Ground-state phase diagram of the Ising model on the hcp lattice

The infinite hcp lattice consists of the integer points (x, y, z) with x − y ≡ 0 mod 3 for even z and x − y ≡ 1 mod 3 for odd z, with metric R² = x² + xy + y² + 2z². Each site has a spin σ = ±1, and H = Σ J σᵢσⱼ, counting each pair once, with couplings labelled by symmetry class.

class | R² | example | pairs per site
1 | 3 | (0,0,0) to (1,1,0), Δz = 0 | 3
1′ | 3 | (0,0,0) to (1,0,1), Δz = ±1 | 3
6 | 12 | (0,0,0) to (2,2,0) | 3

Bound the ground-state energy per site, E₀, for all real J₁, J₁′ and J₆.

With spatial averages C = ⟨σᵢσⱼ⟩, the energy per site is E = 3J₁C₁ + 3J₁′C₁′ + 3J₆C₆. An inequality that holds in every state of a small cluster can be averaged over all the cluster's symmetry images. That makes it a linear constraint on these moments in any configuration, periodic or not. Below, a, b, c, … are the values on a cluster's sites, in order, and brackets give the classes of their pairs.

On the straight row a (0,0,0), b (1,1,0), c (2,2,0) [ab, bc in class 1; ac in 6], ⟨(a−b+c)²⟩ = 3 − 4C₁ + 2C₆ ≥ 1, as the sum is odd, so L₁ = 1 − 2C₁ + C₆ ≥ 0.
On the equilateral triangle a (4,−2,0), b (0,0,0), c (2,2,0) [all pairs in class 6], (a+b+c)² ≥ 1 gives L₂ = 1 + 3C₆ ≥ 0.
On (0,0,0), (1,1,0), (1,0,1) [ab in 1; ac, bc in 1′], (a+b−c)² ≥ 1 gives L₃ = 1 + C₁ − 2C₁′ ≥ 0.
On the sites of L₃, (a+b+c)² ≥ 1 gives L₄ = 1 + C₁ + 2C₁′ ≥ 0.
On (0,0,0), (1,1,0), (−1,2,0) [all pairs in class 1], (a+b+c)² ≥ 1 gives L₅ = 1 + 3C₁ ≥ 0.

These, with the obvious 1 − C₆ ≥ 0, enclose a polytope with 8 vertices. As E is linear, its least value at a vertex bounds E₀ from below.

vertex | k with Lₖ = 0 | C₁ | C₁′ | C₆ | E
I | 1, 3 | 1 | 1 | 1 | 3J₁ + 3J₁′ + 3J₆
II | 1, 4 | 1 | −1 | 1 | 3J₁ − 3J₁′ + 3J₆
III | 3, 5 | −1/3 | 1/3 | 1 | J₁′ + 3J₆ − J₁
IV | 4, 5 | −1/3 | −1/3 | 1 | 3J₆ − J₁ − J₁′
V | 1, 2, 3 | 1/3 | 2/3 | −1/3 | J₁ + 2J₁′ − J₆
VI | 1, 2, 4 | 1/3 | −2/3 | −1/3 | J₁ − 2J₁′ − J₆
VII | 2, 3, 5 | −1/3 | 1/3 | −1/3 | J₁′ − J₁ − J₆
VIII | 2, 4, 5 | −1/3 | −1/3 | −1/3 | −J₁ − J₁′ − J₆

Periodic structures realize these:
I: σ = +1 everywhere.
II: σ = −1 only where z ≡ 0 mod 2 (2-site cell).
III: σ = −1 only where x + y + z ≡ 0 mod 2 (4-site cell).
IV: σ = −1 only where x + y ≡ 0 mod 2 (4-site cell, B19 order).
V: σ = −1 only where x − y ≡ 0, 1, 3, 4 mod 12 (8-site cell).
VI: σ = −1 only where x − y ≡ 0, 3, 7, 10 mod 12 (8-site cell).
VII: σ = −1 only where y ≡ 0, 1 mod 4 (8-site cell).
VIII: σ = −1 only where y + 2z ≡ 0, 1 mod 4 (8-site cell).

As all 8 are realized, the bound is always exact. A realized vertex is a ground state wherever no adjacent vertex (in brackets) is lower, for example:
II: J₁′ ≥ 0 (I), J₁′ ≥ 2J₁ (IV), J₁′ ≥ 2J₁ + 4J₆ (VI).
III: 2J₁ + J₁′ ≥ 0 (I), J₁′ ≤ 0 (IV), J₆ ≤ 0 (VII).
IV: 2J₁ ≥ J₁′ (II), J₁′ ≥ 0 (III), J₆ ≤ 0 (VIII).
V: 2J₁ + J₁′ + 4J₆ ≥ 0 (I), J₁′ ≤ 0 (VI), 2J₁ + J₁′ ≤ 0 (VII).
VI: 2J₁ + 4J₆ ≥ J₁′ (II), J₁′ ≥ 0 (V), J₁′ ≥ 2J₁ (VIII).
VII: J₆ ≥ 0 (III), 2J₁ + J₁′ ≥ 0 (V), J₁′ ≤ 0 (VIII).
VIII: J₆ ≥ 0 (IV), 2J₁ ≥ J₁′ (VI), J₁′ ≥ 0 (VII).

The last table starts from the box in which each moment has its own range, and admits the Lₖ by cluster size. It counts the region's vertices and those that a structure realizes. The searches whose results were kept took 0.7 s.

inequalities | vertices | realized | relative volume
none | 8 | 2 | 5.06
up to 3 sites | 8 | 8 | 1.00